# A lower bound for every wave function made of electron pairs in fixed orbitals: 6 electrons in 6 orbitals of Ti(NH₂)₃⁺

Ti(NH₂)₃⁺, trigonal planar at the metal. Its heavy atoms lie in the yz plane. Bond lengths in Å: Ti–N8 1.88. We keep 6 electrons in 6 localized RHF/def2-SVP orbitals, and freeze the other 42. Filled in the mean field: 1 = σ(Ti–N8), 2 = p(N5), 3 = py(N8). Empty: 4 = sd(Ti), 5 = dxz(Ti), 6 = d(Ti). Only h_pp and the Coulomb and exchange integrals are kept, as no others matter below.

H = Σ h_pq E_pq + ½ Σ (pq|rs) (E_pq E_rs − δ_qr E_ps), where E_pq = a†_p↑ a_q↑ + a†_p↓ a_q↓. It is defined by these rounded integrals, in units of 10 millihartree, with h_pq = h_qp and (pq|rs) = (qp|rs) = (rs|pq). Any others are zero.
h11 = −306, h22 = −193, h33 = −255, h44 = −190, h55 = −206, h66 = −193
(11|11) = 70, (11|22) = 20, (11|33) = 55, (11|44) = 33, (11|55) = 38, (11|66) = 38, (22|22) = 56, (22|33) = 18, (22|44) = 26, (22|55) = 29, (22|66) = 32, (33|33) = 56, (33|44) = 26, (33|55) = 30, (33|66) = 30, (44|44) = 48, (44|55) = 52, (44|66) = 45, (55|55) = 64, (55|66) = 53, (66|66) = 52
(13|13) = 7, (14|14) = 1, (15|15) = 1, (16|16) = 5, (26|26) = 5, (36|36) = 1, (45|45) = 2, (46|46) = 2, (56|56) = 2

Proved bounds are rounded outwards, the gaps between them come from the printed numbers, and a number after “at most” is rounded up. Means, estimates and other approximate numbers below are rounded one at a time, so a list of them can miss its exact total in the last digit, and one that shows as zero may just be small.

Let E be the lowest energy of 6 electrons among states in which each of these orbitals is either empty or doubly occupied (seniority zero). They include perfect pairing, the antisymmetrized geminal power and pair coupled cluster in these orbitals, so a lower bound on E limits the expectation value of H in any of those wave functions.

## Pairs as hard-core bosons

Let b_p = a_p↓ a_p↑ and N_p = b_p†b_p, which is 0 or 1. The b of different orbitals commute, and b_p b_p† = 1 − N_p. On these states
H = Σ_p (2 h_pp + (pp|pp)) N_p + Σ_{p<q} (4 (pp|qq) − 2 K_pq) N_p N_q + Σ_{p<q} K_pq (b_p†b_q + b_q†b_p),
with K_pq = (pq|pq). Count departures from the mean-field state Φ by x_i = 1 − N_i for its filled orbitals and x_a = N_a for its empty ones. Then the first two sums are
D = −968 + 256 x1 + 178 x2 + 176 x3 + 6 x4 + 38 x5 + 44 x6 + 80 x1x2 + 206 x1x3 − 130 x1x4 − 150 x1x5 − 142 x1x6 + 72 x2x3 − 104 x2x4 − 116 x2x5 − 118 x2x6 − 104 x3x4 − 120 x3x5 − 118 x3x6 + 204 x4x5 + 176 x4x6 + 208 x5x6

## A trial state

Moving a pair from i to a raises D by some Δ. If that were the only excitation, it would have the amplitude −t, with t = K/(Δ/2 + √(Δ²/4 + K²)), and would lower the energy by K t. These are the main ones.

| i → a | K | Δ | t | K t |
| --- | --- | --- | --- | --- |
| 1 → 4 | 1 | 132 | 0.008 | 0.01 |
| 1 → 5 | 1 | 144 | 0.007 | 0.01 |
| 1 → 6 | 5 | 158 | 0.032 | 0.16 |
| 2 → 6 | 5 | 104 | 0.048 | 0.24 |
| 3 → 6 | 1 | 102 | 0.010 | 0.01 |

Tuning the amplitudes numerically for the lowest energy gives
ψ = exp(−0.01 b4†b1 − 0.01 b5†b1 − 0.03 b6†b1 − 0.05 b6†b2 − 0.01 b6†b3) Φ.
Summing exactly over its 10 configurations gives ⟨x⟩ ≈ (0.001, 0.002, 0.000, 0.000, 0.000, 0.003). D has the mean −967.56 and the hops −0.85, both rounded up, so E ≤ −968.41.

## A nearly linear bound on D

The squares will need a positive multiple of each x, so first get rid of most of D's products. They are large, but they are nearly those of the square of the total charge. With y_i = −x_i and y_a = x_a, the sum Σ y is zero, so we may subtract (Σ λ_p y_p)(Σ y). That takes λ_p + λ_q from the coefficient of each y_p y_q, and λ_p from that of x_p, as x² = x. If every y_p y_q had the same coefficient, taking each λ to be half of it would remove them all. In general we tune the λ numerically for the best final bound, together with the bounds on the products that remain. That tuning allows the square of any combination of the b, or of the b†, and not only the simpler squares in the next section. Tuning the λ, with general squares and nothing rounded, reaches a lower bound of about −968.42 (computed, not proved). With
λ = (51, 25, 25, 79, 99, 93),
D = −968 + 205 x1 + 153 x2 + 151 x3 − 73 x4 − 61 x5 − 49 x6 + 4 x1x2 + 130 x1x3 + 2 x1x6 + 22 x2x3 + 8 x2x5 + 4 x3x5 + 26 x4x5 + 4 x4x6 + 16 x5x6
Keep each positive product k_ia x_i x_a whose filled and empty orbitals are joined by a hop, and drop the other positive products.
That leaves
D ≥ −968 + 205 x1 + 153 x2 + 151 x3 − 73 x4 − 61 x5 − 49 x6 + 2 x1x6

## Squares that vanish to first order

To first order in its amplitudes, a state like ψ is annihilated by B_i = b_i† + Σ_a t_ia b_a† and by B_a = b_a + Σ_i t_ia b_i. Subtract Σ z_p B_p†B_p from H. Subtract the square of b_i†b_a + t_ia too, with the weight k_ia, which uses up a kept product and costs k_ia t_ia². That removes the hop between i and a exactly if t_ia = K_ia/(z_i + z_a + k_ia). The squares of the B also contain z_p x_p + r_p (1 − x_p), where r_p = Σ_q z_q t_pq², which we round up, and the r are what lowers the bound. A hop c between two filled or two empty orbitals becomes a square when |c| (x_p + x_q) is added, so that is taken from the x too. The z should be as large as all this allows. Subtracting μ Σ y trades the filled orbitals' coefficients against the empty ones'. The numerically tuned value μ = −110 leaves room for
z = (87.9, 42.9, 33.9, 33, 45, 57.2)
B1 = b1† + (1/120.9) b4† + (1/132.9) b5† + (5/147.1) b6†
B2 = b2† + (5/100.1) b6†
B3 = b3† + (1/91.1) b6†
B4 = b4 + (1/120.9) b1
B5 = b5 + (1/132.9) b1
B6 = b6 + (5/147.1) b1 + (5/100.1) b2 + (1/91.1) b3

The squares' cross terms also change the hops between two filled or two empty orbitals, to c = K_pq − Σ_s z_s t_ps t_qs. The table below adds up their unrounded sizes for each orbital, and rounds up. The c are about
−0.10 for 1–2, 6.98 for 1–3, −0.03 for 2–3, 1.99 for 4–5, 1.98 for 4–6, 1.98 for 5–6

| orbital | coefficient of x, with μ | z | r | sizes of its leftover hops | what is left |
| --- | --- | --- | --- | --- | --- |
| 1 | 95 | 87.9 | 0.071 | 7.08 | 0.091 |
| 2 | 43 | 42.9 | 0.143 | 0.13 | 0.113 |
| 3 | 41 | 33.9 | 0.007 | 7.02 | 0.087 |
| 4 | 37 | 33 | 0.007 | 3.97 | 0.037 |
| 5 | 49 | 45 | 0.005 | 3.98 | 0.025 |
| 6 | 61 | 57.2 | 0.213 | 3.96 | 0.053 |

No leftover is negative. The terms k t² add up to at most 0.003. Hence E ≥ −968 − 0.071 − 0.143 − 0.007 − 0.007 − 0.005 − 0.213 − 0.003 = −968.449.

The lower bound is at most 0.04 below the upper bound. Evaluating each nonnegative part in ψ shows where that slack lies.

| part | slack |
| --- | --- |
| the squares for the filled orbitals | 0.00 |
| the squares for the empty orbitals | 0.00 |
| the squares for the leftover hops | 0.03 |
| the squares of the b_i†b_a + t | 0.00 |
| the products that were dropped or bounded | 0.00 |
| the leftover terms in x, and rounding | 0.00 |
| rounding of the total and of the rows above | 0.01 |

We also tried paying for the hops 1–3, 4–6 and 5–6 with squares of B_p + B_q, for an estimated gain of up to 0.033. But rounding the new amplitudes left small hops that cost about 0.025, and in all the bound rose by only about 0.004, so we stay with the simpler proof. That try skipped any hop whose estimate was under 5% of the largest.

## Result

So, rounding outwards, −968.45 ≤ E ≤ −968.41 is proved for this Hamiltonian. The window is 0.04 wide (about 0.40 millihartree), against the 0.41 by which the upper bound lies below the mean-field determinant. Diagonalizing in floating point gives E ≈ −968.42, which isn't part of the proof.

# The same method for 6 electrons in 6 orbitals of Ti(NH₂)₃⁺ with its Ti–N8 bond stretched to 2.65 Å

Ti(NH₂)₃⁺, trigonal planar at the metal, with its Ti–N8 bond stretched from 1.88 to 2.65 Å. Its heavy atoms lie in the yz plane. Bond lengths in Å: Ti–N5 1.88. We keep 6 electrons in 6 localized RHF/def2-SVP orbitals, and freeze the other 42. Filled in the mean field: 1 = σ(Ti–N8), 2 = π(Ti–N5), 3 = py(N8). Empty: 4 = sd(Ti), 5 = dxz(Ti), 6 = σ*(Ti–N8). Only h_pp and the Coulomb and exchange integrals are kept, as no others matter below.

H = Σ h_pq E_pq + ½ Σ (pq|rs) (E_pq E_rs − δ_qr E_ps), where E_pq = a†_p↑ a_q↑ + a†_p↓ a_q↓. It is defined by these rounded integrals, in units of 10 millihartree, with h_pq = h_qp and (pq|rs) = (qp|rs) = (rs|pq). Any others are zero.
h11 = −265, h22 = −182, h33 = −232, h44 = −164, h55 = −176, h66 = −179
(11|11) = 59, (11|22) = 18, (11|33) = 51, (11|44) = 25, (11|55) = 28, (11|66) = 33, (22|22) = 54, (22|33) = 15, (22|44) = 27, (22|55) = 30, (22|66) = 31, (33|33) = 59, (33|44) = 19, (33|55) = 21, (33|66) = 26, (44|44) = 45, (44|55) = 50, (44|66) = 39, (55|55) = 64, (55|66) = 48, (66|66) = 44
(13|13) = 7, (16|16) = 7, (26|26) = 5, (36|36) = 1, (45|45) = 2, (46|46) = 2, (56|56) = 2

Let E be the lowest energy of 6 electrons among states in which each of these orbitals is either empty or doubly occupied (seniority zero).

## Pairs as hard-core bosons

On these states
H = Σ_p (2 h_pp + (pp|pp)) N_p + Σ_{p<q} (4 (pp|qq) − 2 K_pq) N_p N_q + Σ_{p<q} K_pq (b_p†b_q + b_q†b_p),
with K_pq = (pq|pq). Count departures from the mean-field state Φ by x_i = 1 − N_i for its filled orbitals and x_a = N_a for its empty ones. Then the first two sums are
D = −864 + 209 x1 + 178 x2 + 155 x3 + x4 + 28 x5 + 20 x6 + 72 x1x2 + 190 x1x3 − 100 x1x4 − 112 x1x5 − 118 x1x6 + 60 x2x3 − 108 x2x4 − 120 x2x5 − 114 x2x6 − 76 x3x4 − 84 x3x5 − 102 x3x6 + 196 x4x5 + 152 x4x6 + 188 x5x6

## A trial state

| i → a | K | Δ | t | K t |
| --- | --- | --- | --- | --- |
| 1 → 6 | 7 | 111 | 0.063 | 0.44 |
| 2 → 6 | 5 | 84 | 0.059 | 0.30 |
| 3 → 6 | 1 | 73 | 0.014 | 0.01 |

Tuning the amplitudes numerically for the lowest energy gives
ψ = exp(−0.06 b6†b1 − 0.06 b6†b2 − 0.01 b6†b3) Φ.
Summing exactly over its 4 configurations gives ⟨x⟩ ≈ (0.004, 0.004, 0.000, 0.000, 0.000, 0.007). D has the mean −863.29 and the hops −1.44, both rounded up, so E ≤ −864.73.

## A nearly linear bound on D

With y_i = −x_i and y_a = x_a, the sum Σ y is zero, so we may subtract (Σ λ_p y_p)(Σ y). Tuning the λ, with general squares and nothing rounded, reaches a lower bound of about −864.74 (computed, not proved). With
λ = (33, 39, 17, 67, 81, 85),
D = −864 + 176 x1 + 139 x2 + 138 x3 − 66 x4 − 53 x5 − 65 x6 + 140 x1x3 + 2 x1x5 + 4 x2x3 − 2 x2x4 + 10 x2x6 + 8 x3x4 + 14 x3x5 + 48 x4x5 + 22 x5x6
Keep each positive product k_ia x_i x_a whose filled and empty orbitals are joined by a hop, and drop the other positive products. Bound each negative one by its own x, using x_p (1 − x_q) ≥ 0:
−2 x2x4 ≥ −2 x4
That leaves
D ≥ −864 + 176 x1 + 139 x2 + 138 x3 − 68 x4 − 53 x5 − 65 x6 + 10 x2x6

## Squares that vanish to first order

Subtract Σ z_p B_p†B_p from H. Subtract the square of b_i†b_a + t_ia too, with the weight k_ia, which uses up a kept product and costs k_ia t_ia². That removes the hop between i and a exactly if t_ia = K_ia/(z_i + z_a + k_ia). The numerically tuned value μ = −102 leaves room for
z = (67, 36.9, 28.9, 29.9, 44.9, 33.4)
B1 = b1† + (7/100.4) b6†
B2 = b2† + (5/80.3) b6†
B3 = b3† + (1/62.3) b6†
B4 = b4
B5 = b5
B6 = b6 + (7/100.4) b1 + (5/80.3) b2 + (1/62.3) b3

The squares' cross terms also change the hops between two filled or two empty orbitals, to c = K_pq − Σ_s z_s t_ps t_qs. The table below adds up their unrounded sizes for each orbital, and rounds up. The c are about
−0.14 for 1–2, 6.96 for 1–3, −0.03 for 2–3, 2.00 for 4–5, 2.00 for 4–6, 2.00 for 5–6

| orbital | coefficient of x, with μ | z | r | sizes of its leftover hops | what is left |
| --- | --- | --- | --- | --- | --- |
| 1 | 74 | 67 | 0.163 | 7.11 | 0.053 |
| 2 | 37 | 36.9 | 0.13 | 0.18 | 0.05 |
| 3 | 36 | 28.9 | 0.009 | 7 | 0.109 |
| 4 | 34 | 29.9 | 0 | 4 | 0.1 |
| 5 | 49 | 44.9 | 0 | 4 | 0.1 |
| 6 | 37 | 33.4 | 0.477 | 4 | 0.077 |

No leftover is negative. The terms k t² add up to at most 0.039. Hence E ≥ −864 − 0.163 − 0.13 − 0.009 − 0.477 − 0.039 = −864.818.

The lower bound is at most 0.09 below the upper bound.

| part | slack |
| --- | --- |
| the squares for the filled orbitals | 0.01 |
| the squares for the empty orbitals | 0.01 |
| the squares for the leftover hops | 0.06 |
| the squares of the b_i†b_a + t | 0.00 |
| the products that were dropped or bounded | 0.00 |
| the leftover terms in x, and rounding | 0.00 |
| rounding of the total and of the rows above | 0.01 |

## Putting the other hops to work

A hop K between two filled or two empty orbitals was paid for by the plain square of b_p + b_q or its adjoint, which doesn't vanish on ψ. Use the square of B_p + B_q instead. It pays for part of the main hops as well, and should win back up to about K Σ_s (t_ps + t_qs)².

| hop | K | estimated gain |
| --- | --- | --- |
| 1–3 | 7 | 0.05 |
| 4–5 | 2 | 0.00 |
| 4–6 | 2 | 0.02 |
| 5–6 | 2 | 0.02 |

Do this for 1–3, 4–6 and 5–6, and skip any hop whose estimate is under 5% of the largest. So subtract Σ Z_pq B_p†B_q, where the matrix Z has z on its diagonal and these K off it, and is positive definite. The amplitudes must now solve Σ_j Z_ij t_ja + Σ_b t_ib Z_ba + k_ia t_ia = K_ia, and r_p = Σ t_pq Z_qs t_sp. With μ = −103, take
z = (72.9, 35.9, 34.9, 32.9, 47.9, 38.3)
B1 = b1† − 0.0012 b4† − 0.001 b5† + 0.0625 b6†
B2 = b2† − 0.0017 b4† − 0.0014 b5† + 0.0595 b6†
B3 = b3† − 0.0001 b4† − 0.0001 b5† + 0.0077 b6†
B4 = b4 − 0.0012 b1 − 0.0017 b2 − 0.0001 b3
B5 = b5 − 0.001 b1 − 0.0014 b2 − 0.0001 b3
B6 = b6 + 0.0625 b1 + 0.0595 b2 + 0.0077 b3

The squares' cross terms also change the hops between two filled or two empty orbitals, to c = K_pq − Z_pq − Σ t_ps Z_su t_uq. The table below adds up their unrounded sizes for each orbital, and rounds up. The c are about
−0.14 for 1–2, −0.02 for 1–3, −0.02 for 2–3, 2.00 for 4–5, 0.01 for 4–6, 0.01 for 5–6

| orbital | coefficient of x, with μ | z | r | sizes of its leftover hops | what is left |
| --- | --- | --- | --- | --- | --- |
| 1 | 73 | 72.9 | 0.15 | 0.17 | 0.08 |
| 2 | 36 | 35.9 | 0.136 | 0.16 | 0.076 |
| 3 | 35 | 34.9 | 0.003 | 0.04 | 0.063 |
| 4 | 35 | 32.9 | 0.001 | 2.01 | 0.091 |
| 5 | 50 | 47.9 | 0.001 | 2.01 | 0.091 |
| 6 | 38 | 38.3 | 0.421 | 0.02 | 0.101 |

No leftover is negative. Rounding the amplitudes leaves hops between filled and empty orbitals whose sizes add up to at most 0.016. The terms k t² add up to at most 0.036. Hence E ≥ −864 − 0.15 − 0.136 − 0.003 − 0.001 − 0.001 − 0.421 − 0.016 − 0.036 = −864.764.

The lower bound is at most 0.04 below the upper bound.

| part | slack |
| --- | --- |
| the squares for the filled orbitals | 0.00 |
| the squares for the empty orbitals | 0.00 |
| the squares for the leftover hops | 0.00 |
| the squares of the b_i†b_a + t | 0.00 |
| the products that were dropped or bounded | 0.00 |
| the leftover terms in x, and rounding | 0.02 |
| rounding of the total and of the rows above | 0.02 |

## Result

So, rounding outwards, −864.77 ≤ E ≤ −864.73 is proved for this Hamiltonian. The window is 0.04 wide (about 0.40 millihartree), against the 0.73 by which the upper bound lies below the mean-field determinant. Diagonalizing in floating point gives E ≈ −864.74, which isn't part of the proof.

# The same method for 6 electrons in 6 orbitals of Ti(NH₂)₃⁺ with its Ti–N8 bond stretched to 3.20 Å

Ti(NH₂)₃⁺, trigonal planar at the metal, with its Ti–N8 bond stretched from 1.88 to 3.20 Å. Its heavy atoms lie in the yz plane. Bond lengths in Å: Ti–N5 1.88. We keep 6 electrons in 6 localized RHF/def2-SVP orbitals, and freeze the other 42. Filled in the mean field: 1 = σ(Ti–N8), 2 = π(Ti–N5), 3 = py(N8). Empty: 4 = sd(Ti), 5 = dxz(Ti), 6 = σ*(Ti–N8). Only h_pp and the Coulomb and exchange integrals are kept, as no others matter below.

H = Σ h_pq E_pq + ½ Σ (pq|rs) (E_pq E_rs − δ_qr E_ps), where E_pq = a†_p↑ a_q↑ + a†_p↓ a_q↓. It is defined by these rounded integrals, in units of 10 millihartree, with h_pq = h_qp and (pq|rs) = (qp|rs) = (rs|pq). Any others are zero.
h11 = −257, h22 = −175, h33 = −229, h44 = −155, h55 = −161, h66 = −180
(11|11) = 54, (11|22) = 16, (11|33) = 51, (11|44) = 22, (11|55) = 24, (11|66) = 33, (22|22) = 53, (22|33) = 13, (22|44) = 28, (22|55) = 30, (22|66) = 27, (33|33) = 63, (33|44) = 16, (33|55) = 17, (33|66) = 29, (44|44) = 49, (44|55) = 53, (44|66) = 36, (55|55) = 64, (55|66) = 41, (66|66) = 37
(13|13) = 8, (14|14) = 1, (16|16) = 9, (24|24) = 1, (26|26) = 5, (36|36) = 1, (45|45) = 1, (46|46) = 2, (56|56) = 1

Let E be the lowest energy of 6 electrons among states in which each of these orbitals is either empty or doubly occupied (seniority zero).

## Pairs as hard-core bosons

On these states
H = Σ_p (2 h_pp + (pp|pp)) N_p + Σ_{p<q} (4 (pp|qq) − 2 K_pq) N_p N_q + Σ_{p<q} K_pq (b_p†b_q + b_q†b_p),
with K_pq = (pq|pq). Count departures from the mean-field state Φ by x_i = 1 − N_i for its filled orbitals and x_a = N_a for its empty ones. Then the first two sums are
D = −848 + 208 x1 + 181 x2 + 155 x3 − x4 + 26 x5 + 3 x6 + 64 x1x2 + 188 x1x3 − 86 x1x4 − 96 x1x5 − 114 x1x6 + 52 x2x3 − 110 x2x4 − 120 x2x5 − 98 x2x6 − 64 x3x4 − 68 x3x5 − 114 x3x6 + 210 x4x5 + 140 x4x6 + 162 x5x6

## A trial state

| i → a | K | Δ | t | K t |
| --- | --- | --- | --- | --- |
| 1 → 4 | 1 | 121 | 0.008 | 0.01 |
| 1 → 6 | 9 | 97 | 0.092 | 0.83 |
| 2 → 4 | 1 | 70 | 0.014 | 0.01 |
| 2 → 6 | 5 | 86 | 0.058 | 0.29 |
| 3 → 6 | 1 | 44 | 0.023 | 0.02 |

Tuning the amplitudes numerically for the lowest energy gives
ψ = exp(−0.01 b4†b1 − 0.09 b6†b1 − 0.01 b4†b2 − 0.06 b6†b2 − 0.01 b6†b3) Φ.
Summing exactly over its 9 configurations gives ⟨x⟩ ≈ (0.008, 0.004, 0.000, 0.000, 0.000, 0.012). D has the mean −846.89 and the hops −2.23, both rounded up, so E ≤ −849.12.

## A nearly linear bound on D

With y_i = −x_i and y_a = x_a, the sum Σ y is zero, so we may subtract (Σ λ_p y_p)(Σ y). Tuning the λ, with general squares and nothing rounded, reaches a lower bound of about −849.14 (computed, not proved). With
λ = (30, 34, 18, 60, 82, 80),
D = −848 + 178 x1 + 147 x2 + 137 x3 − 61 x4 − 56 x5 − 77 x6 + 140 x1x3 + 4 x1x4 + 16 x1x5 − 4 x1x6 − 16 x2x4 − 4 x2x5 + 16 x2x6 + 14 x3x4 + 32 x3x5 − 16 x3x6 + 68 x4x5
Keep each positive product k_ia x_i x_a whose filled and empty orbitals are joined by a hop, and drop the other positive products. Bound each negative one by its own x, using x_p (1 − x_q) ≥ 0:
−4 x1x6 ≥ −4 x1, −16 x2x4 ≥ −16 x4, −4 x2x5 ≥ −4 x5, −16 x3x6 ≥ −16 x3
That leaves
D ≥ −848 + 174 x1 + 147 x2 + 121 x3 − 77 x4 − 60 x5 − 77 x6 + 4 x1x4 + 16 x2x6

## Squares that vanish to first order

Subtract Σ z_p B_p†B_p from H. Subtract the square of b_i†b_a + t_ia too, with the weight k_ia, which uses up a kept product and costs k_ia t_ia². That removes the hop between i and a exactly if t_ia = K_ia/(z_i + z_a + k_ia). The numerically tuned value μ = −96 leaves room for
z = (70, 50.8, 17, 16.1, 33.9, 17)
B1 = b1† + (1/90.1) b4† + (9/87) b6†
B2 = b2† + (1/66.9) b4† + (5/83.8) b6†
B3 = b3† + (1/34) b6†
B4 = b4 + (1/90.1) b1 + (1/66.9) b2
B5 = b5
B6 = b6 + (9/87) b1 + (5/83.8) b2 + (1/34) b3

The squares' cross terms also change the hops between two filled or two empty orbitals, to c = K_pq − Σ_s z_s t_ps t_qs. The table below adds up their unrounded sizes for each orbital, and rounds up. The c are about
−0.11 for 1–2, 7.95 for 1–3, −0.03 for 2–3, 1.00 for 4–5, 1.87 for 4–6, 1.00 for 5–6

| orbital | coefficient of x, with μ | z | r | sizes of its leftover hops | what is left |
| --- | --- | --- | --- | --- | --- |
| 1 | 78 | 70 | 0.184 | 8.06 | 0.124 |
| 2 | 51 | 50.8 | 0.065 | 0.14 | 0.125 |
| 3 | 25 | 17 | 0.015 | 7.98 | 0.035 |
| 4 | 19 | 16.1 | 0.02 | 2.88 | 0.04 |
| 5 | 36 | 33.9 | 0 | 2 | 0.1 |
| 6 | 19 | 17 | 0.945 | 2.88 | 0.065 |

No leftover is negative. The terms k t² add up to at most 0.058. Hence E ≥ −848 − 0.184 − 0.065 − 0.015 − 0.02 − 0.945 − 0.058 = −849.287.

The lower bound is at most 0.17 below the upper bound.

| part | slack |
| --- | --- |
| the squares for the filled orbitals | 0.02 |
| the squares for the empty orbitals | 0.01 |
| the squares for the leftover hops | 0.12 |
| the squares of the b_i†b_a + t | 0.00 |
| the products that were dropped or bounded | 0.00 |
| the leftover terms in x, and rounding | 0.00 |
| rounding of the total and of the rows above | 0.02 |

## Putting the other hops to work

A hop K between two filled or two empty orbitals was paid for by the plain square of b_p + b_q or its adjoint, which doesn't vanish on ψ. Use the square of B_p + B_q instead.

| hop | K | estimated gain |
| --- | --- | --- |
| 1–3 | 8 | 0.14 |
| 4–5 | 1 | 0.00 |
| 4–6 | 2 | 0.04 |
| 5–6 | 1 | 0.02 |

Do this for 1–3, 4–6 and 5–6, and skip any hop whose estimate is under 5% of the largest. So subtract Σ Z_pq B_p†B_q, where the matrix Z has z on its diagonal and these K off it, and is positive definite. The amplitudes must now solve Σ_j Z_ij t_ja + Σ_b t_ib Z_ba + k_ia t_ia = K_ia, and r_p = Σ t_pq Z_qs t_sp. With μ = −99, take
z = (75, 47.9, 21.9, 20.8, 37.9, 22.6)
B1 = b1† + 0.0083 b4† − 0.0008 b5† + 0.0916 b6†
B2 = b2† + 0.0129 b4† − 0.0007 b5† + 0.0575 b6†
B3 = b3† − 0.0018 b4† + 0.0061 b6†
B4 = b4 + 0.0083 b1 + 0.0129 b2 − 0.0018 b3
B5 = b5 − 0.0008 b1 − 0.0007 b2
B6 = b6 + 0.0916 b1 + 0.0575 b2 + 0.0061 b3

The squares' cross terms also change the hops between two filled or two empty orbitals, to c = K_pq − Z_pq − Σ t_ps Z_su t_uq. The table below adds up their unrounded sizes for each orbital, and rounds up. The c are about
−0.12 for 1–2, −0.01 for 1–3, −0.01 for 2–3, 1.00 for 4–5, −0.09 for 4–6, 0.01 for 5–6

| orbital | coefficient of x, with μ | z | r | sizes of its leftover hops | what is left |
| --- | --- | --- | --- | --- | --- |
| 1 | 75 | 75 | 0.194 | 0.14 | 0.054 |
| 2 | 48 | 47.9 | 0.082 | 0.14 | 0.042 |
| 3 | 22 | 21.9 | 0.001 | 0.02 | 0.081 |
| 4 | 22 | 20.8 | 0.013 | 1.1 | 0.113 |
| 5 | 39 | 37.9 | 0.001 | 1.01 | 0.091 |
| 6 | 22 | 22.6 | 0.798 | 0.1 | 0.098 |

No leftover is negative. Rounding the amplitudes leaves hops between filled and empty orbitals whose sizes add up to at most 0.017. The terms k t² add up to at most 0.054. Hence E ≥ −848 − 0.194 − 0.082 − 0.001 − 0.013 − 0.001 − 0.798 − 0.017 − 0.054 = −849.16.

The lower bound is at most 0.04 below the upper bound.

| part | slack |
| --- | --- |
| the squares for the filled orbitals | 0.00 |
| the squares for the empty orbitals | 0.00 |
| the squares for the leftover hops | 0.00 |
| the squares of the b_i†b_a + t | 0.00 |
| the products that were dropped or bounded | 0.00 |
| the leftover terms in x, and rounding | 0.02 |
| rounding of the total and of the rows above | 0.02 |

## Result

So −849.16 ≤ E ≤ −849.12 is proved for this Hamiltonian. The window is 0.04 wide (about 0.40 millihartree), against the 1.12 by which the upper bound lies below the mean-field determinant. Diagonalizing in floating point gives E ≈ −849.13, which isn't part of the proof.